The anatomy of a DQG certificate for HPP⁻, (12e, 9o)

The model geometry is Cs, with these bond lengths in Å: P1–P2 2.01; P2–H 1.50. Angle: H–P2–P1 108°. H is the Coulomb Hamiltonian of 12 electrons in the 9 natural orbitals of a ¹A′ CASSCF/cc-pVDZ solution, with 10 inner orbitals (8 a′, 2 a″) kept full. This finite model is defined by its integrals in double precision, and its lower bounds say nothing about the continuum.

Orbitals (Cs labels; main atomic weights):
1 (a′): mainly s; P2 3s 45%, P1 3s 34%
2 (a′): nonbonding; P1 3s 46%, P1 3p 25%
3 (a′): in-plane π(P1–P2); P1 3p 48%, P2 3s 20%, P2 3p 16%
4 (a′): σ(P1–P2, P2–H); P2 3p 47%, P1 3p 26%
5 (a′): σ(P1–P2, P2–H); P1 3p 41%, P2 3p 34%
6 (a″): π(P1–P2); P2 3p 58%, P1 3p 41%
7 (a″): π*(P1–P2); P1 3p 58%, P2 3p 42%
8 (a′): σ*(P2–H); P2 3p 44%, H 1s 40%
9 (a′): σ*(P1–P2); P1 3p 42%, P2 3p 36%

The determinant Φ with occupations |222222000⟩ lies at −682.0205 hartree. E is H's lowest singlet eigenvalue, in millihartree (mEh) from there, and −E will be called the correlation energy. Which spin and symmetry blocks of the D, Q and G conditions carry the lower bound, and which squares hold its slack?

Energy bounds are rounded outwards (lower ones down, upper ones up). The gaps and percentages that follow come from the printed numbers, except the channels' shares in Φ and Ψ, which are rounded to add up to 100%.

⟨H⟩ is linear in the one- and two-electron density matrices (the moments), so its minimum under conditions that every state obeys is a lower bound, here certified in interval arithmetic. The minimizing moments are called the optimum. With annihilators a, occupations n = a†a and their total N, ⟨B†B⟩ ≥ 0 for any linear combination B of monomials aa (D), a†a† (Q) or a†a (G). For aaa (T1) or a†aa (T2), the three-electron terms cancel in ⟨B†B + BB†⟩ ≥ 0. T2′ is ⟨B†B + CC†⟩ ≥ 0, where C is of type a†aa and B adds single annihilators to it. The moments are spin-invariant, and obey the sum rules ⟨X(N − 12)⟩ = ⟨XS_z⟩ = 0 for X = 1 or a†a. So the 12 electrons form 21 singlet and 45 triplet pairs, and the 6 holes 6 and 9. The singlet operators are P(p,q) = (a_p↑a_q↓ + a_q↑a_p↓)/√2, P(p,p) = a_p↑a_p↓ and C(p,q) = (a†_p↑a_q↑ + a†_p↓a_q↓)/√2, and the triplets are represented by R(p,q) = a_p↑a_q↑ and M(p,q) = a†_p↑a_q↓. Each condition thus splits into a singlet and a triplet channel, which are matrices with a row for each operator.

Full CI (1,316 ¹A′ functions) gives a state Ψ with the leading weights |222222000⟩ 0.918, |222220200⟩ 0.032, |222211101⟩ 0.0083, |221221110⟩ 0.0044, |222121101⟩ 0.0041, |222112020⟩ 0.0041 and occupations 1.996, 1.992, 1.986, 1.974, 1.971, 1.911, 0.099, 0.038, 0.033. Ψ proves E ≤ −72.819 and is numerically exact, so a lower bound's gap to that is its own slack. DQG gives E ≥ −84.73 in 0.8 s, a gap of 11.911 mEh, or 16% of the correlation energy.

The multipliers found write H − L = Σ w B†B, with L the bound and w ≥ 0 in mEh, up to the sum rules and the spin average. So in Φ the squares add up to −L = 84.73 mEh. These are the largest, with the leading terms of each normalized B (all such details are uncertified).
block | terms of B that annihilate Φ | its other terms | w | ⟨B†B⟩ in Φ | product
G singlet A′ | 0.52 C(5,9) + 0.42 C(6,7) − 0.34 C(4,9) + … | 0.18 C(7,6) − 0.11 C(2,2) + 0.10 C(4,4) + 0.09 C(9,5) + 0.07 C(8,3) + … | 784 | 0.050 | 39.2
Q singlet A′ | 0.64 P†(2,2) + 0.42 P†(1,1) + 0.33 P†(1,2) + … | 0.09 P†(7,7) + 0.07 P†(9,9) + 0.03 P†(8,8) | 637 | 0.014 | 8.92
G singlet A′ | 0.55 C(5,8) + 0.47 C(4,8) + 0.29 C(1,8) + … | 0.07 C(8,5) + 0.06 C(8,4) + 0.06 C(4,4) − 0.04 C(8,3) − 0.04 C(1,1) + … | 374 | 0.013 | 4.86
D singlet A′ | 0.92 P(8,8) + 0.32 P(9,9) + … | 0.08 P(4,4) + 0.08 P(5,5) + 0.05 P(4,5) + 0.04 P(3,3) + 0.04 P(6,6) + … | 190 | 0.022 | 4.18
That is 67% of the sum.

In Ψ they add up to the gap, and the bound would be exact if every B annihilated Ψ. These are the largest there.
block | terms of B that annihilate Φ | its other terms | w | ⟨B†B⟩ in Ψ | product
G singlet A′ | 0.52 C(5,9) + 0.42 C(6,7) − 0.34 C(4,9) + … | 0.18 C(7,6) − 0.11 C(2,2) + 0.10 C(4,4) + 0.09 C(9,5) + 0.07 C(8,3) + … | 784 | 0.0015 | 1.18
G singlet A′ | 0.31 C(5,9) − 0.31 C(9,8) + 0.28 C(3,5) + … | −0.06 C(4,4) + 0.06 C(2,2) + 0.05 C(6,6) − 0.05 C(3,3) + 0.04 C(8,4) + … | 208 | 0.0029 | 0.603
Q singlet A′ | 0.64 P†(2,2) + 0.42 P†(1,1) + 0.33 P†(1,2) + … | 0.09 P†(7,7) + 0.07 P†(9,9) + 0.03 P†(8,8) | 637 | 0.00073 | 0.465
G singlet A′ | 0.55 C(5,8) + 0.47 C(4,8) + 0.29 C(1,8) + … | 0.07 C(8,5) + 0.06 C(8,4) + 0.06 C(4,4) − 0.04 C(8,3) − 0.04 C(1,1) + … | 374 | 0.0012 | 0.449
That is 23% of the sum.

Each channel's share of those two sums, over all its squares before rounding, and the bound without it:
channel | rows | in Φ | in Ψ | E ≥ without it | factor on the gap
D singlet | 45 | 6% | 4% | −86.30 | ×1.13
D triplet | 36 | < 1% | < 1% | −84.73 | ×1.00
Q singlet | 45 | 24% | 19% | −109.5 | ×3.08
Q triplet | 36 | 1% | 13% | −87.93 | ×1.27
G singlet | 81 | 59% | 47% | −349 | ×23.2
G triplet | 81 | 10% | 17% | −90.17 | ×1.46

Without the G singlet, the optimum violates G, for example on orbitals 5 [σ(P1–P2, P2–H)], 6 [π(P1–P2)], 7 [π*(P1–P2)] and 9 [σ*(P1–P2)]. Take B₁ = a†₇↓a₆↓, B₂ = a†₆↑a₇↑ and B₃ = a†₅↑a₉↑.
rounded mean of | Ψ | optimum
B₁†B₁ = n₆↓(1−n₇↓) = n₆↓ − n₆↓n₇↓ | 0.949 | 0.820
B₂†B₂ = (1−n₆↑)n₇↑ = n₇↑ − n₆↑n₇↑ | 0.043 | 0.154
B₃†B₃ = (1−n₅↑)n₉↑ = n₉↑ − n₅↑n₉↑ | 0.009 | 0.101
B₁†B₂ = a†₆↓a₇↓a†₆↑a₇↑ = a†₆↑a†₆↓a₇↓a₇↑ | −0.177 | −0.338
B₁†B₃ = a†₆↓a₇↓a†₅↑a₉↑ = −a†₅↑a†₆↓a₉↑a₇↓ | −0.052 | −0.273
B₂†B₃ = a†₇↑a₆↑a†₅↑a₉↑ = −a†₅↑a†₇↑a₉↑a₆↑ | 0.014 | 0.002
For B = B₁ + B₂ + B₃, the last column gives ⟨B†B⟩ = 0.820 + 0.154 + 0.101 − 2×0.338 − 2×0.273 + 2×0.002 = −0.143, against 0.571 in Ψ.

Without the Q singlet, the optimum violates Q, for example on orbitals 6 [π(P1–P2)] and 7 [π*(P1–P2)]. Take B₁ = a†₇↑a†₇↓ and B₂ = a†₆↑a†₆↓.
rounded mean of | Ψ | optimum
B₁†B₁ = (1−n₇↑)(1−n₇↓) = 1 − n₇↑ − n₇↓ + n₇↑n₇↓ | 0.941 | 0.869
B₂†B₂ = (1−n₆↑)(1−n₆↓) = 1 − n₆↑ − n₆↓ + n₆↑n₆↓ | 0.034 | 0.014
B₁†B₂ = a₇↓a₇↑a†₆↑a†₆↓ = a†₆↑a†₆↓a₇↓a₇↑ | −0.177 | −0.217
In the last column the cross term's size exceeds the Cauchy–Schwarz limit √(0.869×0.014) = 0.110. For B = B₁ + 3B₂, ⟨B†B⟩ = 0.869 + 9×0.014 − 6×0.217 = −0.307, against 0.185 in Ψ.

Without the G triplet, the optimum violates G, for example on orbital 8 [σ*(P2–H)]. For B = a†₈↑a₈↓, B†B = (1−n₈↑)n₈↓ = n₈↓ − n₈↑n₈↓ has the mean 0.006 in Ψ, but −0.004 in that optimum.

Without the Q triplet, the optimum violates Q, for example on orbitals 6 [π(P1–P2)] and 7 [π*(P1–P2)]. For B = a†₆↑a†₇↑, B†B = (1−n₆↑)(1−n₇↑) = 1 − n₆↑ − n₇↑ + n₆↑n₇↑ has the mean 0.001 in Ψ, but −0.006 in that optimum.

Dropping a single symmetry block of G gives these lower bounds, and factors on the gap.
symmetry | rows | singlet | triplet
A′ | 53 | −349 (×23.2) | −90.07 (×1.45)
A″ | 28 | −86.93 (×1.18) | −84.80 (×1.01)

Adding three-index channels to DQG, one at a time:
added | rows | E ≥ | gap closed | seconds
T1 doublet | 240 | −81.75 | 25% | 1.3
T1 quartet | 84 | −84.25 | 4.0% | 0.7
T2′ doublet | 738 | −73.242 | 96% | 11
T2′ quartet | 324 | −78.21 | 55% | 1.9
all four | 1386 | −73.240 | 96% | 15